Quantum Max Cut on a graph with 6 vertices and 10 edges, with weights

On 6 qubits, hᵢⱼ = (1 − SWAPᵢⱼ)/2 projects on a singlet. Bound the top eigenvalue λ of Σ w hᵢⱼ over the 10 edges:
w = 3 on 2–3, 2–5, 3–4, 3–6, 4–5, 5–6
w = 2 on 1–2
w = 1 on 2–4, 2–6, 4–6

Bounds are rounded outwards (lower ones down, upper ones up). Percentages come from the printed bounds, and the share of λ that the matching achieves is rounded down.

Any state's score bounds λ from below. A maximum cut, {1,3,5} | {2,4,6}, misses 2–4, 2–6, 4–6, and scores 20/2 as a product state. Singlets on the matching 1–2, 3–6, 4–5 leave 1/4 on the other edges, and score 8 + 15/4 = 11.75.

From above, a star of d edges has Σh ≤ (d+1)/2, so the positive parts of 2⟨h⟩ − 1 form a fractional matching. Its dual, yᵢ + yⱼ ≥ w with y = 2 on {2,4,6} and 1 on {3,5} (0 elsewhere), gives λ ≤ (23 + 8)/2 = 15.5.

Squares of Hermitian operators are nonnegative, and expand by h² = h and {hᵢⱼ, hᵢₖ} = (hᵢⱼ + hᵢₖ − hⱼₖ)/2. Images are under the 4 symmetries generated by (4 6) and (3 5).
  (3 − 2h₁₂ − (h₂₃ + h₂₅))² = 9 − 6h₁₂ − 3.5(h₂₃ + h₂₅) − (h₁₃ + h₁₅) − 0.5h₃₅, weight 3
  (10 − 8h₁₂ − 3(h₂₃ + h₂₅))² = 100 − 72h₁₂ − 34.5(h₂₃ + h₂₅) − 12(h₁₃ + h₁₅) − 4.5h₃₅, weight 1
  (9 − 3h₂₃ − 5(h₃₄ + h₃₆))² = 81 − 30h₂₃ − 45(h₃₄ + h₃₆) − 7.5(h₂₄ + h₂₆) − 12.5h₄₆, weight 3, 2 images
The weighted sum is ≥ 0, with constant 3×9 + 100 + 2×3×81 = 613. Dropping non-edges, each coefficient of −h should reach 45w:
  1–2: 3×6 + 72 = 90
  2–3, 2–5: 3×3.5 + 34.5 + 3×30 = 135
  2–4, 2–6: 2×3×7.5 = 45
  3–4, 3–6, 4–5, 5–6: 3×45 = 135
  4–6: 2×3×12.5 = 75
So λ ≤ 613/45 < 13.6223.

Diagonalization certifies 13.56155 ≤ λ ≤ 13.56156. Measured from the lower end, the stars are 14% off and these squares 0.45%. At level k of a hierarchy, a semidefinite program finds the best sum of squares of degree-k polynomials in Paulis or swaps:
  Pauli level 1 (8 moments): λ ≤ 18.5001, 36% off
  swap level 1 (25 moments): λ ≤ 13.56177, 0.0016% off
  Pauli level 2 (25 moments): λ ≤ 13.56156, <0.001% off
  swap level 2 (31 moments): λ ≤ 13.56156, <0.001% off

Total spin 3 scores 0. For each lower total spin S, the top eigenvalue, and its bound from swap level 1 with ⟨hS²⟩ = S(S+1)⟨h⟩ imposed:
  S = 2, irrep [5,1], dimension 6 − 1 = 5: x/2 ≈ 7.709, where x³ − 28x² + 215x − 324 = 0; bound 7.710
  S = 1, irrep [4,2], dimension 15 − 6 = 9: x/2 ≈ 12.364, where x⁴ − 70x³ + 1775x² − 19194x + 73800 = 0; bound 12.366
  S = 0, irrep [3,3], dimension 20 − 15 = 5: x/2 ≈ 13.562, where x² − 46x + 512 = 0; bound 13.562
Only S = 0 has a bound reaching λ.

By the printed squares alone, the matching achieves 11.75/13.6223 ≥ 86.2% of λ.